Rydberg blockade on an 8-site fragment of the face-centred cubic lattice, at detuning Δ = 2

Among 8 atoms, the blockaded pairs are 1–3, 1–4, 2–3, 2–6, 2–7, 3–4, 3–6, 3–7, 5–6, 5–8, 6–7, 6–8. No such pair may be doubly excited. In units of half the Rabi frequency, H = −Σ σˣᵢ − Δk on the allowed configurations, where k counts excited atoms and Δ = 2. Bound the lowest energy E₀.

Bounds, including those on Hψ/ψ, ⟨k⟩ and the cliques' levels, are rounded outwards (lower ones down, upper ones up). Widths come from the printed bounds.

Keeping the blockade only inside the cliques {1,4}, {2,3,6,7}, {5,8} enlarges the space, which can only lower the energy. Each clique is then a superatom whose drive grows as √size, with lowest level −(2 + √(4 + 4×4))/2 > −3.237 and −(2 + √(4 + 4×2))/2 > −2.733, so E₀ ≥ −3.237 − 2×2.733 = −8.703.

Off-diagonal elements are ≤ 0, so E₀ ≥ min Hψ/ψ for any ψ > 0 (Barta). The N(k) configurations with k excitations leave at most F(k) atoms free to be excited. Take ψ = 1.09ᵏ. Then Hψ/ψ (last column) is lowest for an excited set that leaves the most free:
k | N | such a set | its free atoms | F | −k/1.09 − 2k − 1.09F ≥
0 | 1 | {} | {1…8} | 8 | −8.72
1 | 8 | {1} | {2,5,6,7,8} | 5 | −8.37
2 | 16 | {1,2} | {5,8} | 2 | −8.02
3 | 8 | {1,2,5} | {} | 0 | −8.76
So this ψ gives E₀ ≥ −8.76. From above, ψ = 1.4ᵏ weights the rows by N×1.96ᵏ ≈ 1, 15.7, 61.5, 60.2. The unrounded weights give ⟨k⟩ ≥ 2.3075, so E₀ ≤ −(2 + 2/1.4)⟨k⟩ ≤ −7.91.

Now let ψ be any function of k. Barta gives E₀ ≥ −8.38 if every ratio r(k) = ψ(k+1)/ψ(k) has F(k)r(k) ≤ 8.38 − 2k − k/r(k−1). Rounding each down:
  r(0) = 8.38/8 → 1.047
  r(1) = (8.38 − 2 − 1/1.047)/5 → 1.084
  r(2) = (8.38 − 4 − 2/1.084)/2 → 1.267
and finally 8.38 − 6 − 3/1.267 ≈ 0.012 ≥ 0. This is a tridiagonal eigenproblem with squared off-diagonals (k+1)F(k) = 8, 10, 6. Rayleigh's upper bound replaces F(k) by its mean (k+1)N(k+1)/N(k), giving 8, 2²×16/8 ≈ 8.00, 3²×8/16 ≈ 4.50.

Or each excited atom brings its own factor:
atoms | neighbours | factor | true occupation ≈
1, 4, 5, 8 | 1: {3,4} | 1.3 | 0.39
2, 7 | 2: {3,6,7} | 1.28 | 0.38
3, 6 | 3: {1,2,4,6,7} | 0.28 | 0.004
Of the 33 configurations, none is worse than the first of these three:
  {3,5} excited, none free: −4 − 1/0.28 − 1/1.3 ≥ −8.341
  none excited, all free: −4×1.3 − 2×1.28 − 2×0.28 ≥ −8.320
  {1,2,5} excited, none free: −6 − 2/1.3 − 1/1.28 ≥ −8.320
So E₀ ≥ −8.341, against −8.76 with one factor.

Barta's and Rayleigh's bounds, each optimized separately, with parameters counted after symmetry and widths relative to the 2.223565 that driving provably gains below −6:
  ψ(k), from the two tridiagonal eigenvalues (3 parameters): [−8.3736, −7.9405], 19%
  a factor per excited atom (3 parameters): [−8.3206, −8.2228], 4.4%
  × a function of k (5 parameters): [−8.2347, −8.2233], 0.51%
  × a factor per free atom (6 parameters): [−8.22431, −8.22356], 0.034%
  × second-neighbour pair factors (7 parameters): [−8.223567, −8.223565], <0.001%
  eigenvector (all 33 configurations): [−8.223566, −8.223565]

Eigenvectors also give E₀ ≥ −7.6502 at Δ = 1.75 and −8.8172 at 2.25. By concavity in Δ, the ground state's ⟨k⟩ lies between 4(8.223565 − 7.6502) = 2.29346 and 4(8.8172 − 8.223565) = 2.37454. So a measurement finds one of the 8 maximum independent sets with probability ≥ ⟨k⟩ − 2 ≥ 0.29346 (numerically 0.47).